Model of an ion on sidebands of two modes: lowest level of a sector

A doublet (σz = ±1, σ₊ = σ₋† = |↑⟩⟨↓|) couples to untruncated oscillators a and b. In units of a's quantum,
H = a†a + 0.75b†b + 0.25σz + 0.25(a²σ₊ + a†²σ₋) + (b†σ₊ + bσ₋).
Enclose the lowest energy E among the states that H connects to |0,0,↓⟩ (no quanta in a, none in b).

Bounds are rounded outwards (lower ones down, upper ones up). Gaps, misses and percentage errors come from the printed numbers.

a²σ₊ annihilates |0,0,↓⟩, and b†σ₊ and a†²σ₋ alternately generate |0,0,↓⟩, |0,1,↑⟩, |2,1,↓⟩, |2,2,↑⟩, |4,2,↓⟩, …. In this chain d(n) = ⟨n|H|n⟩ and β(n) = ⟨n−1|H|n⟩², counting sites from 0.
|2j,j,↓⟩: d(2j) = 2j + 0.75j − 0.25 = 2.75j − 0.25, β(2j) = 0.0625(2j)(2j−1).
|2j,j+1,↑⟩: d(2j+1) = 2j + 0.75(j+1) + 0.25 = 2.75j + 1, β(2j+1) = j+1.
Thus d = −0.25, 1, 2.5, 3.75, 5.25, 6.5, 8, 9.25, … and β = 0, 1, 0.125, 2, 0.75, 3, 1.875, 4, ….

For any weight q > 0, a link can lower the energy by at most qψ(n)² + (β/q)ψ(n−1)², by a completed square. So H ≥ diag R, with R(n) = d(n) − q(n) − β(n+1)/q(n+1) and q(0) = 0. The weights q(2j) = 2j and q(2j+1) = 1.6(j+1) give
R(2j) = 2.75j − 0.25 − 2j − 0.625 = 0.75j − 0.875,
R(2j+1) = 2.75j + 1 − 1.6(j+1) − 0.0625(2j+1) = 1.025j − 0.6625.
So R = −0.875, −0.6625, −0.125, 0.3625, 0.625, … and E ≥ R(0) = −0.875.

Now keep sites 0 to 3 exact. For the tail, q(2j) = 1.25(2j) and q(2j+1) = 2(j+1) give
R(2j) = 2.75j − 0.25 − 1.25(2j) − 0.5 = 0.25j − 0.75,
R(2j+1) = 2.75j + 1 − 2(j+1) − 0.05(2j+1) = 0.65j − 1.05.
Beyond site 3, R(n) ≥ R(4) = −0.25 ≥ x = −0.816, so there the pivots of H − x, eliminated inwards by p(n) = d(n) − x − β(n+1)/p(n+1), are at least q(n). From q(4) = 5, rounding down:
p(3): 4.566 − 0.75/5 → 4.416
p(2): 3.316 − 2/4.416 → 2.863
p(1): 1.816 − 0.125/2.863 → 1.772
p(0): 0.566 − 1/1.772 → 0.001
All are positive, so E ≥ −0.816. The state ψ = (50, −28, 3, −1) has Σψ² = 3294 and Σdψ² = −625 + 784 + 22.5 + 3.75 = 185.25, and the links subtract 2(1400√1 + 84√0.125 + 3√2) ≥ 2867.8, so ⟨H⟩ ≤ (185.25 − 2867.8)/3294 ≤ −0.814.

The coupling lowers the level by S = d(0) − E ≈ 0.565. Each row is a separate certificate, whose pivots keep more digits than the worked ones.
last site kept | lower (pivots) | upper (chain cut there) | gap/S | time
1 | −0.817 | −0.804 | 0.023 | 3 ms
2 | −0.8149 | −0.8132 | 0.0030 | 3 ms
3 | −0.814660 | −0.814605 | 9.7e-5 | 3 ms
4 | −0.8146540 | −0.8146498 | 7.4e-6 | 3 ms
5 | −0.81465330 | −0.81465317 | 2.3e-7 | 4 ms
6 | −0.8146532864 | −0.8146532796 | 1.2e-8 | 4 ms

The bound −0.875 misses by 11% of S, of which 90.1% is ⟨R⟩ − R(0) and 9.9% the dropped squares. Uncertified, ⟨a†a⟩ ≈ 0.00813, ⟨b†b⟩ ≈ 0.245 and ⟨σz⟩ ≈ −0.518.

Second-order perturbation theory about site 0 gives −0.25 − 1/1.25 ≈ −1.050, which is too low by 42% of S. Fourth order adds (1/1.25²)(1/1.25 − 0.125/2.75) ≈ 0.483, and the sum, −0.567, is too high by 44% of S.

With the couplings scaled by λ, new round weights, and the miss and S taken from each row's upper bound:
λ | bound from the least R | E | its miss/S
0.25 | −0.30000 | [−0.29825, −0.29824] | 3.6%
0.5 | −0.4500 | [−0.4267, −0.4266] | 13%
1.5 | −1.3750 | [−1.2813, −1.2812] | 9.1%
2 | −2.250 | [−1.788, −1.787] | 30%
3 | −5.88 | [−2.94, −2.93] | 110%